Bottom of the lowest band, from local energies, in a simple cubic lattice with space group Pm3̄n

A particle in the infinite continuum has H = −∇² + V, where

V = 5 C₁
C₁ = cos 2x cos y − cos 2x cos z + cyclic

Lengths are in units of a/2π and energies of (2πħ/a)²/2m, for a cube of side a. Reciprocal vectors G = (h, j, l) have integer entries, and |G|² = h² + j² + l². Bound the least energy E₀, which is measured from V's mean. “+ cyclic” adds the two images, under x → y → z → x, of all the terms before it in its sum.

Bounds are rounded outwards (lower ones down, upper ones up). Percentages come from the printed numbers.

Term by term V ≥ −(5×6) = −30, and subdividing the cell proves V ≥ v = −20.1. To improve on E₀ ≥ −20.1, write H = (∇ + ∇S)†·(∇ + ∇S) + ε, with S real and periodic. Here ε = V + ∇²S − |∇S|² is the local energy of exp(−S). The first term is nonnegative and annihilates exp(−S), so min ε ≤ E₀ ≤ max ε (Barta).

Build S from C₁. Each symmetrized wave C below has −∇²C = tC, so its coefficient in ∇Cᵢ·∇Cⱼ is that in CᵢCⱼ times (tᵢ + tⱼ − t)/2.

wave | t | size at most
C₁ | 5 | 6
C₂ = cos(x + y) + cos(x − y) + cyclic | 2 | 6
C₃ = cos 2x + cos 2y + cos 2z | 4 | 3
C₄ = cos 2x cos y cos z + cyclic | 6 | 3
C₅ = cos(2x + 2y) + cos(2x − 2y) + cyclic | 8 | 6
C₆ = cos 3x cos y + cos 3x cos z + cyclic | 10 | 6
C₇ = cos 2x cos 2y cos 2z | 12 | 1
C₈ = cos 3x cos 2y cos z + cos 3x cos y cos 2z + cyclic | 14 | 6
C₉ = cos 4x + cos 4y + cos 4z | 16 | 3
C₁₀ = cos 4x cos y cos z + cyclic | 18 | 3
C₁₁ = cos(3x + 3y) + cos(3x − 3y) + cyclic | 18 | 6
C₁₂ = cos 4x cos 2y + cos 4x cos 2z + cyclic | 20 | 6

C₁² = 3/2 − (3/4) C₂ + (1/2) C₃ + 2 C₄ − (1/2) C₅ − (1/2) C₆ − 3 C₇ + C₈ + (1/2) C₉ − C₁₀ − (1/4) C₁₁ + (1/4) C₁₂, so |∇C₁|² = 15/2 − 3 C₂ + (3/2) C₃ + 4 C₄ − (1/2) C₅ + 3 C₇ − 2 C₈ − (3/2) C₉ + 4 C₁₀ + C₁₁ − (5/4) C₁₂

For S = s₁C₁, ε has mean −7.5 s₁², and its terms include C₁ times 5 − 5 s₁.

The coefficient 1 would make ∇²S cancel V. Tuned for a term-by-term estimate, S = 0.17 C₁ gives
ε = −0.21675 + 4.15 C₁ + 0.0867 C₂ − 0.04335 C₃ − 0.1156 C₄ + 0.01445 C₅ − 0.0867 C₇ + 0.0578 C₈ + 0.04335 C₉ − 0.1156 C₁₀ − 0.0289 C₁₁ + 0.036125 C₁₂.
The waves add up to at most 27.285 in size, so E₀ ≥ −27.51, which is no better than v.

Tuned for the true minimum, S = 0.46 C₁ gives
ε = −1.587 + 2.7 C₁ + 0.6348 C₂ − 0.3174 C₃ − 0.8464 C₄ + 0.1058 C₅ − 0.6348 C₇ + 0.4232 C₈ + 0.3174 C₉ − 0.8464 C₁₀ − 0.2116 C₁₁ + 0.2645 C₁₂.
At (0, π, π/2), ε ≈ −10.80, and subdivision proves −11.12 ≤ ε ≤ 10.9 everywhere.

Since min ε is concave in S, it can be maximized numerically, and then proved by subdivision. The listed waves join S in order of their terms' sizes in the last ε above. The shortfall is measured from the upper end of −8.846 ≤ E₀ ≤ −8.845, which Ritz's method and a Schur complement give in 737 fully symmetric functions (the ground state is positive, so it has that symmetry).

waves in S | rounded coefficient of C₁ | E₀ ≥ | relative shortfall | time
C₁ | 0.46 | −11.12 | 26% | 0.2 s
+ C₂, C₄ | 0.46 | −10.00 | 13% | 2.5 s
+ C₈, C₁₀, C₁₂ | 0.61 | −9.46 | 7.0% | 0.7 s
+ C₃, C₅, C₆, C₇, C₉, C₁₁ | 0.59 | −9.20 | 4.0% | 1.1 s

Add one wave to C₁ and optimize again, for six of the eleven others. C₂ with a rounded coefficient of 0.41 gives E₀ ≥ −10.25 (removing 38% of the shortfall), C₄ with −0.092 gives −11.02 (4.4%), C₈ with 0.067 gives −10.78 (15%), C₁₀ with −0.060 gives −10.44 (30%), C₁₁ with −0.0097 gives −10.91 (9.2%) and C₁₂ with 0.040 gives −10.47 (29%).

Second-order perturbation theory gives −5²×(3/2)/5 ≈ −7.500, which is provably too high, by about 15% of |E₀|.